Entropy of a five-state model with exclusions on the square lattice

Each site of the infinite square lattice is in one of the states a, b, c, d, e. Nearest neighbours may not form the pairs ae, bc, bd, cc, dd or ee, in either order. All allowed configurations have weight 1. Bound κ = lim Z^(1/N), where Z sums these weights on a rectangle of N sites with free boundaries. The entropy per site is ln κ.

Bounds are rounded outwards (lower ones down, upper ones up). Gaps and percentages come from the printed numbers.

Let λₙ and μₙ be the growth factors of Z per row on an open strip and on a cylinder, with rows of n sites. Building Z column by column instead uses a matrix S that is symmetric, because the weights are mirror symmetric. Rayleigh's principle for S, with half of a strip as trial vector, gives κ^(n−m) ≥ λₙ/λₘ for odd m < n, and tr Sⁿ gives κⁿ ≤ μₙ for even n (Calkin–Wilf).

Each growth factor is the top eigenvalue of a transfer matrix T. Rows equivalent under spatial symmetry or exchanging c with d form one class. Entry (i, j) sums the weights of all rows of class j that can follow one of class i. Rows that are forbidden, or that nothing can follow, are left out.

Strip of 1, on a, b, c, e: T = [1 1 2 0; 1 1 0 1; 1 0 1 1; 0 1 2 0] has the characteristic factor x³ − 2x² − 5x + 3, so λ₁ ≈ 3.2534.
Strip of 2, on aa, ab, ac, bb, be, cd, ce: T = [1 2 4 1 0 2 0; 1 2 2 1 1 0 2; 1 1 3 0 1 1 2; 1 2 0 1 2 0 0; 0 1 2 1 1 0 2; 1 0 2 0 0 1 2; 0 1 2 0 1 1 2] has the characteristic factor x⁴ − 9x³ + 5x² + 26x − 14, so λ₂ ≈ 7.9953. Closing it changes nothing, so μ₂ = λ₂.
Cylinder of 3, on aaa, aab, aac, abb, acd, bbb, bbe, cde: T = [1 3 6 3 6 1 0 0; 1 3 4 3 2 1 1 2; 1 2 5 1 4 0 1 2; 1 3 2 3 0 1 2 0; 1 1 4 0 3 0 0 2; 1 3 0 3 0 1 3 0; 0 1 2 2 0 1 2 0; 0 1 2 0 2 0 0 2] maps (57, 46, 43, 34, 30, 29, 20, 17) to (764, 612, 572, 452, 399, 386, 269, 226), so 452/34 ≤ μ₃ ≤ 269/20. Numerically, μ₃ ≈ 13.317.

Each eigenvalue lies between a Rayleigh quotient and the largest ratio (Tv)ᵢ/vᵢ of a positive vector (Collatz–Wielandt), and what follows uses those enclosures unrounded, or the exact values. The table takes the best m, and gives the least gap so far in ln κ over the entropy, Δ ≈ 0.93 per site. The time at n = 5 includes finding μ₅.
n | m | κ ≥ | κ ≤ | gap/Δ | time
2 | 1 | 2.4575 | 2.8276 | 15% | <0.01 s
3 | 1 | 2.4832 | – | 14% | <0.01 s
4 | 3 | 2.5164 | 2.5785 | 2.6% | 0.02 s
5 | 3 | 2.5180 | – | 2.6% | 0.07 s
6 | 5 | 2.5219 | 2.5501 | 1.2% | 0.6 s
7 | 5 | 2.5228 | – | 1.2% | 0.6 s
8 | 7 | 2.5250 | 2.5419 | 0.72% | 17 s

Parity matters here: μ₃^(1/3) = 2.370 is below κ.

Altogether 0.9262 ≤ ln κ ≤ 0.9330. Averaging each interaction independently, like Pauling, gives κ ≈ 5 × (16/25)² = 2.0480, whose logarithm lies 23% of Δ below the lower bound.